A donor in a parabolic well

The confinement has ω_z = 0.5. In effective atomic units and without spin, H = ½p² + 0.125z² − 1/r. Enclose E, the lowest level with L_z = m = 0 and odd parity under z → −z, in the 3D continuum.

Bounds, including intermediate ones, are rounded outwards (lower ones down, upper ones up). Gaps and percentages come from the printed numbers.

Expanded, H = H₀ − 1/r with H₀ = ½p² + 0.125z². Its spectrum in the sector starts at E₀ = 1.5·0.5 = 0.75.

Dropping the harmonic terms leaves the Coulomb level n = 2, so E ≥ −1/8. Giving 0.24p² to the attraction puts its level n = 2 at −0.125/0.48. Then H₀ − 0.24p² starts at 0.75·√0.52 ≥ 0.5408. Together, E ≥ 0.2803. From above, the trial function r e^(−λr) with nℓ = 2p has ⟨H⟩ = 0.5λ² − 0.5λ + 0.5625/λ², and λ = 1.2 gives E ≤ 0.5107.

To prove E ≥ ε, show that H − ε has no negative eigenvalue. For a share t of the kinetic energy, write H − ε = [t(p² + λ²)/2 − 1/r] + W. The bracket is diagonal in the Sturmians, which are Coulomb functions with the common exponent λ and ⟨1/r⟩ = 1. Its entries are tλn − 1, with n = radial nodes + ℓ + 1, so only the first few are negative. If W ≥ 0, then W ≥ WP(PWP)⁻¹PW for any projector P (Aronszajn), and with P on a few Sturmians that leaves a finite matrix. For one function φ, with w = ⟨s, Wφ⟩ on each Sturmian s, the determinant changes sign, so that one negative eigenvalue is lifted, if ⟨φ, Wφ⟩ + Σw²/(tλn − 1) < 0. Sturmians left out of a table have w = 0.

Take t = 0.32, λ = 1.3 and ε = 0.344. Then H₀ − 0.16p² starts at 0.75·√0.68 ≥ 0.61846. That is at least ε + tλ²/2 = 0.6144, so W ≥ 0. For the single Sturmian φ with nℓ = 2p,
  Wφ = [1.768/r − 1.189 + 0.125z²]φ.
The table has each operator's element between s and φ at λ = 1. By scaling, w is their sum with the weights −1.189/1.3 ≈ −0.914615 and 0.125/1.3³ ≈ 0.0568958, plus 1.768 for s = φ.
s (nℓ) | overlap | z² | w | tλn − 1 | w²/(tλn − 1)
2p | 2 | 9 | 0.45083 | −0.168 | −1.2098
3p | −1 | −27/2 | 0.14652 | 0.248 | 0.086565
4p | 0 | 27√10/10 | 0.48578 | 0.664 | 0.35539
4f | 0 | 12√10/5 | 0.43181 | 0.664 | 0.28081
5p | 0 | −9√5/10 | −0.11450 | 1.08 | 0.012139
5f | 0 | −6√5/5 | −0.15267 | 1.08 | 0.021582
The last column and ⟨φ, Wφ⟩ = 0.45083 add up to −0.0025 < 0. That lifts the bracket's only negative entry, so E ≥ 0.344.

A mixture φ = Σ c·s does better, at t = 0.29, λ = 1.3 and ε = 0.376. Then H₀ − 0.145p² starts at 0.75·√0.71 ≥ 0.63196. That covers ε + tλ²/2 = 0.62105. With ⟨X⟩ for ⟨s, Xφ⟩ at λ = 1.3,
  w = ⟨s, Wφ⟩ = 0.923·n·c − 1.221⟨1⟩ + 0.125⟨z²⟩.
s (nℓ) | c | ⟨1⟩ | ⟨z²⟩ | w | tλn − 1 | w²/(tλn − 1)
2p | 20 | 33.077 | 83.450 | 6.9642 | −0.246 | −197.15
3p | −3 | −19.8752 | −115.831 | 1.4817 | 0.131 | 16.759
4p | −2 | −2.50506 | 42.5600 | 0.99468 | 0.508 | 1.9476
4f | −3 | −8.1429 | 32.545 | 2.9346 | 0.508 | 16.953
5p | 0 | 3.263570 | 31.46686 | −0.051461 | 0.885 | 0.00299
5f | −1 | −0.58258 | 6.6885 | −3.0676 | 0.885 | 10.633
6p | 0 | 0 | −27.859 | −3.4824 | 1.262 | 9.6094
6f | 0 | 1.6318 | −4.5879 | −2.5659 | 1.262 | 5.2170
6h | 0 | 0 | −18.961 | −2.3701 | 1.262 | 4.4512
7p | 0 | 0 | 3.5714 | 0.44643 | 1.639 | 0.122
7f | 0 | 0 | −9.6184 | −1.2023 | 1.639 | 0.882
7h | 0 | 0 | −14.943 | −1.8679 | 1.639 | 2.1288
8p | 0 | 0 | 1.1993 | 0.14991 | 2.016 | 0.0111
8f | 0 | 0 | 4.4825 | 0.56031 | 2.016 | 0.156
8h | 0 | 0 | 8.0079 | 1.0010 | 2.016 | 0.497
Here Σ cw = 127.1 and the last column sums to −127.8. Their total is negative, so E ≥ 0.376.

Now P takes all Sturmians with n ≤ N. The upper bound is Rayleigh–Ritz's in the same shells, with its own λ, and both are checked in interval arithmetic.
N | functions | λ | t | lower | upper | gap/binding | seconds, given λ
2 | 1 | 1.3 | 0.32 | 0.344 | 0.52 | 0.50 | 0.02
3 | 2 | 1.8 | 0.195 | 0.352 | 0.470 | 0.34 | 0.02
4 | 4 | 1.4 | 0.266 | 0.380 | 0.417 | 0.11 | 0.03
6 | 9 | 1.4 | 0.26 | 0.3903 | 0.4017 | 0.032 | 0.01
8 | 16 | 2 | 0.147 | 0.3963 | 0.3993 | 0.0085 | 0.02
11 | 30 | 2 | 0.147 | 0.39795 | 0.39829 | 9.7e-4 | 0.02
15 | 56 | 2 | 0.147 | 0.398152 | 0.3981737 | 6.2e-5 | 0.03
21 | 110 | 2 | 0.147 | 0.39816665 | 0.39816705 | 1.1e-6 | 0.07
29 | 210 | 2.5 | 0.1 | 0.3981669349 | 0.3981669388 | 1.1e-8 | 0.1
The binding energy obeys 0.3518330612 ≤ E₀ − E ≤ 0.3518330651, and relative gaps use its lower end. The earlier lower bounds fall short of the best upper one by 149% (free atom), 34% (shared kinetic energy), 15% (one-function projection) and 6.3% (mixture).

Keeping only the lowest angular momenta, at N = 15 and the same λ, with t searched afresh:
max ℓ | its weight in ψ at N = 29 (uncertified) | lower | upper
1 | 0.8893 | 0.357 | 0.460
3 | 0.0964 | 0.3890 | 0.410
5 | 0.0122 | 0.3960 | 0.4005
7 | 0.0018 | 0.39762 | 0.39868
9 | 2.9e-4 | 0.39802 | 0.39829

The best Ritz function's moments (uncertified), with the first trial's in brackets, are ⟨1/r⟩ ≈ 0.489 (0.600), ⟨x² + y²⟩ ≈ 4.53 (2.08) and ⟨z²⟩ ≈ 2.57 (3.13).

Varying a factor on the confining frequencies:
factor | E₀ | binding at least | at most
0.3 | 0.225 | 0.24421 | 0.24422
0.7 | 0.525 | 0.31545 | 0.31546
1 | 0.75 | 0.35183 | 0.35184
1.4 | 1.05 | 0.38973 | 0.38975

The sector's lowest level of H + gz² is concave in g, and its slope is the mean ⟨z²⟩. So the chords between lower bounds at ±g and E ≤ 0.3981669388 enclose that mean.
g | lower at g | lower at −g | mean ≥ | ≤
0.04 | 0.4946374008 | 0.2867841419 | 2.41 | 2.79
0.004 | 0.4083762116 | 0.3878127631 | 2.552 | 2.589
0.0004 | 0.3991942766 | 0.3971381446 | 2.5683 | 2.5720